Closed-walk bounds for the Γ-matrix Kitaev model on a four-coordinated trigonal net, K = (1, 1)

Spins 3/2, each with five anticommuting Hermitian matrices Γ that square to 1, sit on an infinite four-coordinated trigonal net. Its 3D cell has six sites (A1 to A6), and A2(0,0,−1) is A2 shifted by (0,0,−1) cells. Each cell's twelve bonds form two symmetry classes:
class 1, K₁ = 1: A1–A2, A1–A2(0,0,−1), A3–A4, A3–A4(0,0,1), A5–A6, A5–A6(0,0,−1) (making chains)
class 2, K₂ = 1: A1–A4(0,−1,2), A1–A5(0,−1,−1), A2–A3, A2–A6(1,0,1), A3–A6(1,0,−2), A4–A5 (making chains)
A site uses a different Γ for each of its bonds in H = Σ K ΓᵢΓⱼ. Bound the ground-state energy per site, e, without assuming a flux sector.

Bounds are rounded outwards (lower ones down, upper ones up). Gaps come from the printed bounds.

Kitaev's mapping turns H into free Majorana fermions with conserved bond signs uᵢⱼ = −uⱼᵢ = ±1. For the best signs, e = −⟨|ε|⟩/2, averaged over the eigenvalues ε of Mᵢⱼ = iKuᵢⱼ. Row sums show |ε| ≤ 4. The moments μₙ = ⟨εⁿ⟩ count closed walks, and odd loops cancel against their reverses. Let w₁, w₂, w₃ be the mean product of iu around these loops, from −1 (π flux) to 1:
w₁: A1–A2–A3–A4–A3(0,0,−1)–A2(0,0,−1), six hexagons a cell
w₂: A1–A2(0,0,−1)–A6(1,0,0)–A3(0,0,2)–A2(0,0,2)–A1(0,0,3)–A5(0,−1,2)–A4(0,−1,2), six octagons a cell
w₃: A1–A2–A1(0,0,1)–A5(0,−1,0)–A4(0,−1,0)–A3(0,−1,−1)–A4(0,−1,−1)–A5(0,−1,−1), six octagons a cell
With ΣK² = 4 at A1,
  μ₂ = 4
  μ₄ = 28
  μ₆ = 232 + 12w₁
  μ₈ = 2092 + 288w₁ + 16w₂ + 16w₃
  μ₁₀ = 19864 + 4860w₁ + 480w₂ + 480w₃ + 200v
where −1 ≤ v ≤ 1 averages the 60 further loops a cell that 10 steps can trace.

Cauchy–Schwarz gives e ≥ −√μ₂/2 ≥ −1.0000. An even polynomial that touches t = |ε| from above at 3/2 and 3 uses more:
  8019 + 6075t² − 432t⁴ + 16t⁶ − 13122t = (2t − 3)²(t − 3)²(99 + 36t + 4t²) ≥ 0.
Averaging gives 13122⟨|ε|⟩ ≤ 23935 + 192w₁, which is at most 24127, at w₁ = 1. So e ≥ −24127/26244 > −0.9194.

For a trial sector, take u = 1 along each bond as listed. Then w₁ = 1, w₂ = −1 and w₃ = 1, and this sector has μ₄ = 28 and μ₆ = 244. Hölder's inequality gives e ≤ −√(μ₂³/μ₄)/2 ≤ −0.7559, and polynomials under |ε| of degree 8, 12 and 32 give −0.8409, −0.8643 and −0.8882. An uncertified band sum is −0.8911.

Any even polynomial above |ε| on [0, 4] bounds e from below once every loop is given its worst flux. A linear program picks one of each degree, and Sturm's theorem checks it. An entry keeps the bound of an earlier polynomial, of the same or a lower degree, where that is higher. The last two columns describe the uncertified optimum, and like the gap they use the loop relations.
degree | loop types | e ≥ | with loop relations | relative gap to −0.8882 | touches at t | w₁, w₂, w₃
2 | 0 | −1.0000 | −1.0000 | 13% | 2.0 | –
4 | 0 | −0.9533 | −0.9533 | 7.3% | 1.7, 4.0 | –
6 | 1 | −0.9177 | −0.9177 | 3.3% | 1.3, 3.0 | 1
8 | 3 | −0.9125 | −0.9107 | 2.5% | 1.2, 2.8, 4.0 | 1, −1, 1
10 | 10 | −0.9072 | −0.9009 | 1.4% | 0.9, 2.3, 3.3 | 1, −1, 1
12 | 45 | −0.9072 | −0.8987 | 1.2% | 0.9, 2.2, 3.3, 4.0 | 1, −1, 1
14 | 213 | −0.9072 | −0.8960 | 0.88% | 0.8, 1.9, 2.9, 3.5 | 1, −1, 1
Two loops of type 1 merge into one of type 3, whose sign is their product. That relation requires 2w₁ − w₃ ≤ 1. Without the relations, the optimum at degree 8 has w₁ = 1 and w₃ = −1, which makes the left side 3.

The best lower bound is the table's entry for degree 14 with loop relations, from a separate polynomial that isn't printed. So −0.8960 ≤ e ≤ −0.8882. At degree 14 with the loop relations, w₁ ≤ −0.14 would force e ≥ −0.8881, so over 43% of those hexagons have zero flux. The 0.0078 between the bounds is too wide for this energy argument to fix the sign of w₁, w₂ or w₃.